Consistent marginals for a spin-½ Heisenberg strip with four sites, one square and four heptagons per cell

Each cell n ∈ ℤ has spins aₙ, bₙ, cₙ and dₙ of length ½ (ħ = 1), and

H = Σₙ [0.75 (aₙ·dₙ + cₙ·bₙ₊₁ + dₙ·cₙ₊₁) + aₙ·aₙ₊₁ + bₙ·bₙ₊₁ + bₙ·aₙ₊₁].

Bound the ground-state energy per cell, e, by requiring a cluster's density matrix to look translation invariant.

Gaps and percentages come from the printed, rounded numbers, unless stated otherwise.

On the consecutive sites a₁, b₁, c₁, d₁, a₂, b₂, c₂ (written a₁…c₂), sharing each term equally among its copies gives

K = (3/4) (a₁·d₁ + c₁·b₂ + d₁·c₂) + a₁·a₂ + b₁·b₂ + b₁·a₂,

whose translates add up to H. The sectors of K begin at −2.4571 for total spin ½ (14 multiplets), −1.744 for 3/2 (14), −0.496 for 5/2 (6) and 1.3125 for 7/2 (1). So e ≥ −2.458 (bounds are verified and rounded outwards). Averaged over translations, the true state has the same reduced density matrix (marginal) on a₁b₁c₁ and a₂b₂c₂, and minimizing ⟨K⟩ under that condition raises the bound to −2.250. To see what matters, each row below requires one more operator to have the same mean on all its copies in the cluster. Each was picked for its gain and simplicity, from up to 13 tried at that step.

operator | copies' means in the previous optimal density matrix | e ≥ | part of the full gain so far | lost if only this row is dropped (from unrounded values)
bₙ·cₙ | 0.22, −0.09 | −2.306 | 73% | 36%
aₙ·bₙ | 0.22, 0.05 | −2.268 | 91% | 16%
aₙ·cₙ | 0.10, −0.11 | −2.250 | 100% | 8%

The multipliers of these conditions add terms that cancel between translates. Rounded, they give the certificate

K′ = 0.75 a₁·d₁ + 0.75 c₁·b₂ + a₁·a₂ + b₁·b₂ + b₁·a₂ + 0.75 d₁·c₂ + 0.8 b₁·c₁ − 0.8 b₂·c₂ + 0.5 a₁·b₁ − 0.5 a₂·b₂ + 0.1 a₁·c₁ − 0.1 a₂·c₂.

The sectors of K′ begin at −2.261 for total spin ½, −1.990 for 3/2, −0.783 for 5/2 and 1.3125 for 7/2. So e ≥ −2.261. The last row's −2.250 uses the multipliers before rounding, in a separate certificate.

Matrix-product states of bond dimension χ give e ≤ −1.285 (χ = 2), −1.514 (χ = 4), −1.739 (χ = 8), −1.807 (χ = 16) and −1.818 (χ = 32). The best product state found has −1.185, so the correlation energy is about 0.633. The table's three lower bounds impose no condition, equal means for the terms of H, and equal marginals. The gap from the third to −1.818 is given relative to the correlation energy.

best cluster tried of each length | states | no condition | terms of H | marginals | gap | time
a₁…c₂ | 128 | −2.458 | −2.458 | −2.250 | 68% | 0.09 s
a₁…d₂ | 256 | −2.431 | −2.427 | −2.229 | 65% | 0.1 s
a₁…a₃ | 512 | −2.239 | −2.229 | −2.082 | 42% | 0.2 s
a₁…b₃ | 1024 | −1.988 | −1.965 | −1.931 | 18% | 0.4 s
a₁…c₃ | 2048 | −2.065 | −1.959 | −1.917 | 16% | 1 s
b₁…a₄ | 4096 | −2.151 | −2.090 | −1.905 | 14% | 4 s

Hence −1.905 ≤ e ≤ −1.818. The lower bound comes from the marginals on b₁…a₄, by a separate certificate that is not printed. On b₁…a₄, operators outside H close 68% of the gap left at −2.090.

uncertified mean (a selection) | optimum on 7 spins | on 12 | trial state
aₙ·dₙ | −0.426 | −0.250 | −0.159
cₙ·bₙ₊₁ | −0.598 | −0.250 | −0.159
aₙ·aₙ₊₁ | −0.245 | −0.331 | −0.313
bₙ·bₙ₊₁ | −0.239 | −0.331 | −0.313
bₙ·aₙ₊₁ | −0.610 | −0.403 | −0.442
dₙ·cₙ₊₁ | −0.517 | −0.617 | −0.682
bₙ·cₙ | 0.122 | 0.075 | 0.047
aₙ·bₙ | 0.143 | 0.156 | 0.185

The optimum has entropy 1.43 bits on a₁…c₂ but 2.82 on a₁b₁c₁, a drop that no translation-invariant state can have. On b₁…a₄ the drop is 1.5 bits.

With coefficient g on O = aₙ·dₙ + cₙ·bₙ₊₁ + dₙ·cₙ₊₁, equal marginals within a₁…c₃ and freshly optimized trial states with χ ≤ 16 give:

g | e ≥ | e ≤ | product state | gap | ⟨O⟩ at the optimum | in the trial state
0.375 | −1.528 | −1.461 | −0.942 | 13% | −0.925 | −0.876
0.75 | −1.917 | −1.807 | −1.185 | 18% | −1.143 | −0.968
1.125 | −2.384 | −2.185 | −1.446 | 27% | −1.343 | −1.050
1.5 | −2.917 | −2.689 | −1.714 | 23% | −1.487 | −1.440
2.25 | −4.061 | −3.811 | −2.262 | 16% | −1.549 | −1.534